Temple and Schur bounds for Mn₃Fe₂ as a 5-site fragment of the honeycomb lattice

Sites 1, 2, 4 are Mn²⁺ (s = 5/2); sites 3, 5 are Fe³⁺ (s = 5/2). H = Σ J Sᵢ·Sⱼ over 4 bonds (model values, cm⁻¹):
J = 40 on 3–5
J = 20 on 1–3, 3–4
J = 2 on 2–4
Bound E(S), the lowest energy of total spin S, and find the ground state's spin.

Bounds are rounded outwards (lower ones down, upper ones up), and the squared elements w and the terms of Schur's sum are rounded up. Errors and differences come from the printed numbers.

With S(…) summing spins, H is H₀ = 20 S(1,4,5)·S₃ plus V = 2 S₂·S₄ + 20 S₃·S₅. If S(1,5), S(1,4,5) and S(1,3,4,5) have spins a, b and c, H₀ has Kambe's levels ε = −10 b(b+1) + 10 c(c+1) − 87.5. Piece by piece,
  2 S₂·S₄ ≥ −2×(5/2)×(5/2 + 1) = −17.5
  20 S₃·S₅ ≥ −20×(5/2)×(5/2 + 1) = −175
So V ≥ −17.5 − 175 = −192.5.

By Weyl, a sector's nth level is at least its nth ε − 192.5; ρ is this bound for n = 2. Its first Kambe state has ⟨H⟩ = η ≥ E, where each bond of V adds J × projection factors × the dot product of the groups it joins. V's squared elements w to other states follow from 6j symbols, and only nonzero ones are listed. Temple gives E ≥ η − Σw/(ρ − η) if η < ρ. The Schur complement gives E ≥ L if L < ρ and Σ w/(ε − 192.5 − L) ≤ η − L.

S = 5/2, 111 multiplets: (a, b, c) = (5, 15/2, 5) at ε = −425, (4, 13/2, 4) at −375, (5, 13/2, 4) at −375, (3, 11/2, 3) at −325, …
  η = −425 + 2×(17/36)×(−15) + 20×(1/3)×(−85/4) = −3485/6, between −580.834 and −580.833, and ρ = −567.5.
  To (5, 13/2, 4) at −375: w = 2²×50/21 < 9.524
  To (4, 13/2, 5) at −275: w = 20²×50/21 < 952.4
  To (5, 13/2, 5) at −275: w = (2 + 20)²×50/63 < 384.2
  Temple: E ≥ −580.834 − 1346.124/13.333 ≥ −681.80, worse than Weyl's −617.5.
  Schur: L = −591.97 works, as 9.524/24.47 + 952.4/124.47 + 384.2/124.47 ≤ 0.39 + 7.652 + 3.087 = 11.129 ≤ 11.136.

S = 7/2, 120 multiplets: (a, b, c) = (5, 15/2, 5) at ε = −425, (4, 13/2, 4) at −375, (5, 13/2, 4) at −375, (3, 11/2, 3) at −325, …
  η = −425 + 2×(17/36)×(−23/2) + 20×(1/3)×(−85/4) = −20791/36, between −577.5278 and −577.5277, and ρ = −567.5.
  To (5, 13/2, 4) at −375: w = 2²×384/77 < 19.949
  To (5, 15/2, 6) at −305: w = 2²×2975/5184 < 2.2956
  To (4, 13/2, 5) at −275: w = 20²×50/21 < 952.39
  To (5, 13/2, 5) at −275: w = (23×2 + 30×20)²×1/1134 < 368.01
  To (5, 13/2, 6) at −155: w = 2²×25/7128 < 0.01403
  Temple: E ≥ −577.5278 − 1342.65863/10.0277 ≥ −711.43, worse than Weyl's −617.5.
  Schur: L = −589.31 works, as 19.949/21.81 + 2.2956/91.81 + 952.39/121.81 + 368.01/121.81 + 0.01403/241.81 ≤ 0.9147 + 0.0251 + 7.8187 + 3.0212 + 0.0001 = 11.7798 ≤ 11.7822.

S = 9/2, 115 multiplets: (a, b, c) = (5, 15/2, 5) at ε = −425, (4, 13/2, 4) at −375, (5, 13/2, 4) at −375, (3, 11/2, 3) at −325, …
  η = −425 + 2×(17/36)×(−7) + 20×(1/3)×(−85/4) = −10319/18, between −573.2778 and −573.2777, and ρ = −567.5.
  To (5, 13/2, 4) at −375: w = 2²×78/11 < 28.364
  To (5, 15/2, 6) at −305: w = 2²×1190/1053 < 4.5205
  To (4, 13/2, 5) at −275: w = 20²×50/21 < 952.39
  To (5, 13/2, 5) at −275: w = (7×2 + 15×20)²×2/567 < 347.79
  To (5, 13/2, 6) at −155: w = 2²×80/11583 < 0.027627
  Temple: E ≥ −573.2778 − 1333.092127/5.7777 ≥ −804.01, worse than Weyl's −617.5.
  Schur: L = −585.86 works, as 28.364/18.36 + 4.5205/88.36 + 952.39/118.36 + 347.79/118.36 + 0.027627/238.36 ≤ 1.5449 + 0.0512 + 8.0466 + 2.9385 + 0.0002 = 12.5814 ≤ 12.5822.

S = 11/2, 100 multiplets: (a, b, c) = (5, 15/2, 5) at ε = −425, (4, 13/2, 4) at −375, (5, 13/2, 4) at −375, (3, 11/2, 3) at −325, …
  η = −425 + 2×(17/36)×(−3/2) + 20×(1/3)×(−85/4) = −6817/12, between −568.084 and −568.083, and ρ = −567.5.
  To (5, 13/2, 4) at −375: w = 2²×256/33 < 31.04
  To (5, 15/2, 6) at −305: w = 2²×1275/832 < 6.13
  To (4, 13/2, 5) at −275: w = 20²×50/21 < 952.4
  To (5, 13/2, 5) at −275: w = (2 + 10×20)²×1/126 < 323.9
  To (5, 13/2, 6) at −155: w = 2²×75/8008 < 0.03747
  Temple: E ≥ −568.084 − 1313.50747/0.583 ≥ −2821.10, worse than Weyl's −617.5.
  Schur: L = −581.56 works, as 31.04/14.06 + 6.13/84.06 + 952.4/114.06 + 323.9/114.06 + 0.03747/234.06 ≤ 2.208 + 0.073 + 8.35 + 2.84 + 0.001 = 13.472 ≤ 13.476.

Diagonalization certifies −587.326 ≤ E(5/2) ≤ −587.325. Errors from that upper end, relative to η − E ≈ −580.833 + 587.325 = 6.492, with Schur and Ritz keeping the lowest Kambe states exactly:
  Weyl: ≥ −617.5 (465%)
  Temple: ≥ −681.80 (1455%)
  1 state: ≥ −591.97 (72%), ≤ −580.833 (100%)
  3 states: ≥ −591.74 (68%), ≤ −580.99 (97.6%)
  6 states: ≥ −591.74 (68%), ≤ −580.99 (97.6%)
  12 states: ≥ −587.53 (3.2%), ≤ −586.99 (5.2%)
  20 states: ≥ −587.51 (2.8%), ≤ −587.01 (4.9%)
Second-order perturbation theory, −580.833 − 9.524/50 − 952.4/150 − 384.2/150 ≈ −589.93, is too low by 40% of η − E.

For other spins Weyl gives E(13/2) ≥ −617.5 from (5, 15/2, 5), E(15/2) ≥ −617.5 from (5, 15/2, 5), E(3/2) ≥ −567.5 from (4, 13/2, 4), and no less for the rest. Schur improves that to E(13/2) ≥ −576.21 and E(15/2) ≥ −567.17. That leaves S = 5/2 and 7/2 open. With every sector diagonalized, E(5/2) ≤ −587.325 and any other spin has E ≥ −584.137, so 5/2 is lowest, by at least 3.188 cm⁻¹.